9 repelling beads joined by 10 springs

Classical beads a to i move in a plane. Each of the springs ab, ag, bc, bd, bi, de, ef, eh, ei, fg has the energy r²/2, and each of the 36 pairs of beads adds 1/r, r being their distance. Springs can cross. Enclose the lowest energy E₀.

Bounds are rounded outwards (lower ones down, upper ones up), the best c down, and energies in other dimensions up. Unless stated otherwise, gaps come from the printed bounds.

For any w > 0, 1/r ≥ m(w) − wr²/2 with m = (3/2)w^(1/3), and equality at w = 1/r³. Giving each pair a weight w leaves Σ m(w) plus a quadratic form in the positions, with the matrix Ω = L − L(w), where L is the springs' graph Laplacian and L(w) that of the weights. So Ω ⪰ 0 proves E₀ ≥ Σ m(w).

Equal weights. The degrees are 2, 4, 1, 2, 4, 2, 2, 1, 2, and det(λ − L) = λ(λ − 2)(λ³ − 7λ² + 12λ − 5)(λ⁴ − 11λ³ + 38λ² − 47λ + 18). Its lowest nonzero root, 0.622797, must cover the eigenvalue 9w of L(w), so w = 0.06919 (rounded down) and E₀ ≥ 22.16.

Paths. There are 10, 15, 8, 3 pairs at graph distances D = 1, 2, 3, 4. Try w = c/D³. By Cauchy–Schwarz a pair's r² is at most D times the sum of r² along a shortest path, so it loads each spring there by c/D², shared equally among such paths. The loads, divided by c, are
ab ef: 1 + 4/4 + 3/9 + 1/16 = 2.3958
bc eh: 1 + 3/4 + 2/9 + 2/16 = 2.0972
bd bi de ei: 1 + 3/4 + (13/6)/9 + (7/6)/16 = 2.0637
ag fg: 1 + 2/4 + (8/3)/9 + (2/3)/16 = 1.838
Loads up to 1 keep Ω ⪰ 0, so c ≈ 0.4174. The unrounded c gives m ≈ 1.1210, 0.5605, 0.3737, 0.2803 and E₀ ≥ 23.44. Testing Ω directly allows c = 0.549, for 25.69.

Free weights. E is convex in the Gram matrix of the beads, so its minimum in 8 dimensions is easy to find, and its unrounded distances give the best w, here rounded down.
pairs | D | r | w | m | r in 2D
ab ef | 1 | 1.447 | 0.329 | 1.0355 | 1.49
ag fg | 1 | 1.258 | 0.502 | 1.1921 | 1.30
bc eh | 1 | 1.318 | 0.436 | 1.1374 | 1.31
bd bi de ei | 1 | 1.322 | 0.432 | 1.1339 | 1.14–1.45
ac fh | 2 | 2.308 | 0.0813 | 0.6498 | 2.34
ad ai df fi | 2 | 2.230 | 0.0902 | 0.6727 | 1.70–2.65
af | 2 | 2.072 | 0.112 | 0.7230 | 2.18
be | 2 | 2.103 | 0.107 | 0.7121 | 2.24
bg eg | 2 | 2.403 | 0.072 | 0.6240 | 2.47
cd ci dh hi | 2 | 2.376 | 0.0745 | 0.6312 | 2.37–2.43
di | 2 | 1.386 | 0.375 | 1.0817 | 1.11
ae bf | 3 | 2.540 | 0.0609 | 0.5902 | 2.67
bh ce | 3 | 3.360 | 0.0263 | 0.4461 | 3.49
cg gh | 3 | 3.500 | 0.0233 | 0.4284 | 3.56
dg gi | 3 | 2.654 | 0.0534 | 0.5649 | 2.00–3.12
ah cf | 4 | 3.839 | 0.0176 | 0.3902 | 3.96
ch | 4 | 4.540 | 0.0106 | 0.3295 | 4.66
Ω has the diagonal 0.717, 2.105, 0.256, 0.378, 2.105, 0.717, 0.699, 0.256, 0.378, and exact elimination finds only the positive pivots 0.717, 1.48, 0.09, 0.102, 0.118, 0.172, 0.001, 0.002. So E₀ ≥ 26.71. Weights of 14 digits (<0.01 s) give 26.72, and with the best of 150 descents in 2D,
26.72 ≤ E₀ ≤ 27.07.

Relative to the upper bound, the gap is 18% with equal weights, 13% with paths, 5.1% with the best c and 1.3% with free weights. The relaxed optimum spans 3 dimensions (numerically), with Σx² = 14.7, 8.52, 0.961 along its principal axes. The trial has Σx² = 15.8, 9.32. Of the gap, from unrounded values, 1.5% is the quadratic form Ω, and the tangents lose 98.5%, led by the rows of ad (40.8%), bd (20.7%) and dg (17.1%). The best energies found in 1D (34.63) and in 3D (26.73) obey the same bound.